Free energy of the Blume–Capel model on the Cairo pentagonal lattice with two types of bond

The infinite Cairo pentagonal lattice has sites A to F in each cell (x,y). With a bare letter meaning cell 0, the bonds of type 1 are the translates of A–B, A–C, A–E(0,−1), B–C(1,0), B–D, B–F(0,−1), C–E, D–E and E–F(−1,0); those of type 2 are the translates of D–F. Each site has a spin σ = +1, 0 or −1. The Boltzmann weight has a factor (3/4)^(σᵢσⱼ) for each bond of type 1, (1/10)^(σᵢσⱼ) for each bond of type 2 and (3/2)^(σᵢ²) for each site. Z sums these weights on a box of N sites with free boundaries. Bound p = lim (ln Z)/N, which is −βf per site.

Bounds are rounded outwards (lower ones down, upper ones up). Gaps and percentages come from the printed numbers.

Label sublattices by x + y mod 2, and give the states +, 0, − independent probabilities (3/8, 1/4, 3/8) on A and C; (15/26, 3/13, 5/26) on B₀ and E₀; (5/26, 3/13, 15/26) on B₁ and E₁; (1/84, 5/84, 13/14) on D₀ and F₁; (13/14, 5/84, 1/84) on D₁ and F₀. By Gibbs–Bogoliubov, p is at least any state's entropy plus its mean log weight, here 0.78149 − 0.23504 ln(3/4) − 0.14005 ln(1/10) + 0.81990 ln(3/2), so p ≥ 1.5040.

Order the sites by y, then x, then letter, and write the weight as a product of one factor W per site, which depends on that site and on a few earlier ones, its shield. Summing over the last site turns its W into a number R(shield), and so on backwards, so each site multiplies Z by between min R and max R. Moving a positive factor from some sites in one W to their translates in another leaves p unchanged, and can make R more even. Each site is numbered 0, and its shield 1, 2, … is the first k of its list, but always includes those before the semicolon, with which it interacts.
A: E(0,−1); F(0,−1), B(−1,0), F(−1,0), E(1,−1), F(1,−1)
B: A, F(0,−1); F(−1,0), E(1,−1), F(1,−1), B(−1,0)
C: A, B(−1,0); F(−1,0), B, F(1,−1), E(−1,0)
D: B; F(−1,0), C, F(1,−1), E(1,−1), E(−1,0)
E: D, C, F(−1,0); E(−1,0), B, F(1,−1)
F: D; E, B, F(1,−1), E(1,−1), F(−1,0)
Shield states are listed up to reversing all spins.

With nothing moved, only the sites that interact with site 0 matter.
A: W = (3/4)^(σ₀σ₁) · (3/2)^(σ₀²), so R(+) = 9/8 + 1 + 2 = 33/8, R(0) = 2×3/2 + 1 = 4.
B: W = (3/4)^(σ₀σ₁ + σ₀σ₂) · (3/2)^(σ₀²), so R(++) = 27/32 + 1 + 8/3 = 433/96, R(+0) = R(0+) = 9/8 + 1 + 2 = 33/8, R(+−) = R(00) = 2×3/2 + 1 = 4.
C: W = (3/4)^(σ₀σ₁ + σ₀σ₂) · (3/2)^(σ₀²), so R(++) = 27/32 + 1 + 8/3 = 433/96, R(+0) = R(0+) = 9/8 + 1 + 2 = 33/8, R(+−) = R(00) = 2×3/2 + 1 = 4.
D: W = (3/4)^(σ₀σ₁) · (3/2)^(σ₀²), so R(+) = 9/8 + 1 + 2 = 33/8, R(0) = 2×3/2 + 1 = 4.
E: W = (3/4)^(σ₀σ₁ + σ₀σ₂ + σ₀σ₃) · (3/2)^(σ₀²), so R(+++) = 0.6328 + 1 + 3.5556 ≈ 5.188, R(++0) = R(+0+) = R(0++) = 0.84375 + 1 + 2.66667 ≈ 4.510, R(+0−) = R(+−0) = R(0+−) = R(000) = 2×1.500 + 1 = 4.000, and otherwise R = 4.125.
F: W = (1/10)^(σ₀σ₁) · (3/2)^(σ₀²), so R(+) = 3/20 + 1 + 15 = 323/20, R(0) = 2×3/2 + 1 = 4.
Hence, rounding outwards, 4 × 4 × 4 × 4 × 4.000 × 4 ≤ e^(6p) ≤ 33/8 × 433/96 × 433/96 × 33/8 × 5.189 × 323/20, and 1.386 ≤ p ≤ 1.713.

At k = 1, move factors from 1 of D to 0 of B; 2 of E to 0 of C; 1 of E to 0 of D; 3 of E to 0 of F and 1 of F to 0 of D.
A: W = (3/4)^(σ₀σ₁) · (3/2)^(σ₀²), so R(+) = 9/8 + 1 + 2 = 33/8, R(0) = 2×3/2 + 1 = 4.
B: W = (3/4)^(σ₀σ₁ + σ₀σ₂) · (3/2)^(σ₀²) · (22/21)^(σ₀²), so R(++) = 0.884 + 1 + 2.794 = 4.678, R(+0) = R(0+) = 1.179 + 1 + 2.095 = 4.274, R(+−) = R(00) = 2×1.5714 + 1 ≈ 4.143.
C: W = (3/4)^(σ₀σ₁ + σ₀σ₂) · (3/2)^(σ₀²) · (26/25)^(σ₀²), so R(++) = 0.878 + 1 + 2.773 = 4.651, R(+0) = R(0+) = 1.170 + 1 + 2.080 = 4.250, R(+−) = R(00) = 2×1.560 + 1 = 4.120.
D: W = (3/4)^(σ₀σ₁) · (3/2)^(σ₀²) · (21/22)^(σ₁²) · (14/13)^(σ₀²) · 4^(σ₀²), so R(+) = 1323/286 + 21/22 + 1176/143 = 1974/143, R(0) = 2×84/13 + 1 = 181/13.
E: W = (3/4)^(σ₀σ₁ + σ₀σ₂ + σ₀σ₃) · (3/2)^(σ₀²) · (25/26)^(σ₂²) · (13/14)^(σ₁²) · (10/11)^(σ₃²), so R(+++) = 0.5136 + 0.8117 + 2.8860 ≈ 4.211, R(++0) = 4.027, R(++−) = R(+−+) = R(+−−) = 0.913 + 0.812 + 1.623 = 3.348, R(+0+) = 3.807, R(+00) = 3.830, R(+0−) = 3.377, R(+−0) = 3.571, R(0++) = 3.943, R(0+0) = 3.966, R(0+−) = 3.497, R(00+) = 3.750, R(000) = 4.000.
F: W = (1/10)^(σ₀σ₁) · (3/2)^(σ₀²) · (11/10)^(σ₀²) · (1/4)^(σ₁²), so R(+) = 33/800 + 1/4 + 33/8 = 3533/800, R(0) = 2×33/20 + 1 = 43/10.
Hence, rounding outwards, 4 × 4.142 × 4.120 × 1974/143 × 3.348 × 43/10 ≤ e^(6p) ≤ 33/8 × 4.678 × 4.651 × 181/13 × 4.212 × 3533/800, and 1.585 ≤ p ≤ 1.676.

Next, arbitrary moved factors are optimized for each side separately, the lower one by a local search. The upper bound is then the Markov entropy decomposition, which replaces the entropy per site by that of a site given its shield. Gaps are relative to Δ = p − 1.3689, the gain over uniformly random states, which is 0.253 at the midpoint of the best bounds.
k | shield states | p ≥ | p ≤ | gap/Δ | time
1 | 30 | 1.596 | 1.662 | 26% | 0.1 s
2 | 39 | 1.604 | 1.644 | 16% | 0.1 s
3 | 84 | 1.6177 | 1.6266 | 3.5% | 0.1 s
4 | 246 | 1.6209 | 1.6233 | 0.95% | 0.1 s
5 | 732 | 1.62164 | 1.62258 | 0.37% | 0.3 s
6 | 2,190 | 1.622070 | 1.622162 | 0.036% | 6 s

The Bethe approximation, 1.62309, lies 0.37% of Δ above the best upper bound. At k = 4, the upper bound is 1.713 with nothing moved, 1.6619 with one-site factors, 1.6235 with pairs and 1.6233 with triples, as with all factors.

The local distribution that attains the k = 6 upper bound has, uncertified, ⟨σᵢσⱼ⟩ = −0.174 on type 1, ⟨σᵢσⱼ⟩ = −0.856 on type 2 and ⟨σᵢ²⟩ = 0.823, against −0.157, −0.840 and 0.820 in the product state. With the weight (3/2)^(σᵢ²) changed to w^(σᵢ²), the bounds on p are these.
w | product state ≥ | k = 4 ≥ | k = 4 ≤
8/7 | 1.286 | 1.4032 | 1.4051
5/4 | 1.356 | 1.4736 | 1.4756
4/3 | 1.408 | 1.5252 | 1.5273
3/2 | 1.504 | 1.6209 | 1.6233
5/3 | 1.591 | 1.7084 | 1.7109
2 | 1.745 | 1.8632 | 1.8659
3 | 2.103 | 2.2210 | 2.2242